Bottom of the lowest band, from local energies, in a hexagonal lattice with space group P6₃/mmc

A particle in the infinite continuum has H = −∇² + V, where

V = −0.6 C₁ + 0.5 C₂
C₁ = cos x + cos y + cos(x − y)
C₂ = [sin x − sin y − sin(x − y)] sin z

The coordinates are the phases bᵢ·r of the cell's reciprocal basis, so ∇² = ∂x² + ∂x∂y + ∂y² + 0.5∂z², with energies in units of ħ²b₁²/2m. Reciprocal vectors G = (h, j, l) have integer entries, and |G|² = h² + hj + j² + 0.5l². Bound the least energy E₀, which is measured from V's mean.

Bounds are rounded outwards (lower ones down, upper ones up). Percentages come from the printed numbers.

Term by term V ≥ −(0.6×3 + 0.5×3) = −3.3, and subdividing the cell proves V ≥ v = −1.81. To improve on E₀ ≥ −1.81, write H = (∇ + ∇S)†·(∇ + ∇S) + ε, with S real and periodic. Here ε = V + ∇²S − |∇S|² is the local energy of exp(−S). The first term is nonnegative and annihilates exp(−S), so min ε ≤ E₀ ≤ max ε (Barta).

Build S from C₁ and C₂. Each symmetrized wave C below has −∇²C = tC, so its coefficient in ∇Cᵢ·∇Cⱼ is that in CᵢCⱼ times (tᵢ + tⱼ − t)/2.

wave | t | size at most
C₁ | 1 | 3
C₂ | 1.5 | 3
C₃ = cos 2z | 2 | 1
C₄ = cos(2x − y) + cos(x − 2y) + cos(x + y) | 3 | 3
C₅ = [cos x + cos y + cos(x − y)] cos 2z | 3 | 3
C₆ = cos 2x + cos 2y + cos(2x − 2y) | 4 | 3
C₇ = [sin 2x − sin 2y − sin(2x − 2y)] sin z | 4.5 | 3
C₈ = [cos(2x − y) + cos(x − 2y) + cos(x + y)] cos 2z | 5 | 3
C₉ = [cos 2x + cos 2y + cos(2x − 2y)] cos 2z | 6 | 3

C₁² = 3/2 + C₁ + C₄ + (1/2) C₆, so |∇C₁|² = 3/2 + (1/2) C₁ − (1/2) C₄ − (1/2) C₆
C₁C₂ = −C₂ + (1/2) C₇, so ∇C₁·∇C₂ = −(1/2) C₂ − (1/2) C₇
C₂² = 3/4 − (1/2) C₁ − (3/4) C₃ + (1/2) C₄ + (1/2) C₅ − (1/4) C₆ − (1/2) C₈ + (1/4) C₉, so |∇C₂|² = 9/8 − (1/2) C₁ − (3/8) C₃ + (1/8) C₆ + (1/2) C₈ − (3/8) C₉

For S = s₁C₁ + s₂C₂, ε has mean −1.5 s₁² − 1.125 s₂², and its terms include C₁ times −0.6 − s₁ − 0.5 s₁² + 0.5 s₂² and C₂ times 0.5 − 1.5 s₂ + s₁s₂.

The coefficients −0.6 and 1/3 would make ∇²S cancel V. Tuned for a term-by-term estimate, S = −0.21 C₁ + 0.29 C₂ gives
ε = −0.1607625 − 0.37 C₁ + 0.0041 C₂ + 0.0315375 C₃ + 0.02205 C₄ + 0.0115375 C₆ − 0.0609 C₇ − 0.04205 C₈ + 0.0315375 C₉.
The waves add up to at most 1.6581 in size, so E₀ ≥ −1.819, which is no better than v.

Tuned for the true minimum, S = −0.38 C₁ + 0.12 C₂ gives
ε = −0.2328 − 0.285 C₁ + 0.2744 C₂ + 0.0054 C₃ + 0.0722 C₄ + 0.0704 C₆ − 0.0456 C₇ − 0.0072 C₈ + 0.0054 C₉.
Subdivision proves −0.772 ≤ ε ≤ 1.17 everywhere.

Since min ε is concave in S, it can be maximized numerically, and then proved by subdivision. The listed waves join S in order of their terms' sizes in the last ε above. The shortfall is measured from the upper end of −0.62396 ≤ E₀ ≤ −0.62395, which Ritz's method and a Schur complement give in 833 fully symmetric functions (the ground state is positive, so it has that symmetry).

waves in S | rounded coefficients of C₁, C₂ | E₀ ≥ | relative shortfall | time
C₁ and C₂ | −0.39, 0.12 | −0.771 | 24% | 0.6 s
+ C₄, C₆ | −0.48, 0.13 | −0.682 | 9.3% | 1.6 s
+ C₇, C₈, C₉ | −0.49, 0.16 | −0.677 | 8.5% | 0.4 s
+ C₃, C₅ | −0.49, 0.15 | −0.674 | 8.0% | 0.4 s
+ 9 more from the previous row's ε | −0.57, 0.18 | −0.6329 | 1.4% | 0.7 s

Add one wave to C₁ and C₂ and optimize again, for six of the seven others. C₄ with a rounded coefficient of 0.017 gives E₀ ≥ −0.729 (removing 29% of the shortfall) and C₆ with 0.019 gives −0.695 (52%). C₃, C₇, C₈ and C₉ each remove little or nothing.

Second-order perturbation theory gives −0.6²×(3/2)/1 − 0.5²×(3/4)/1.5 ≈ −0.6650, which is provably too low, by about 6.6% of |E₀|.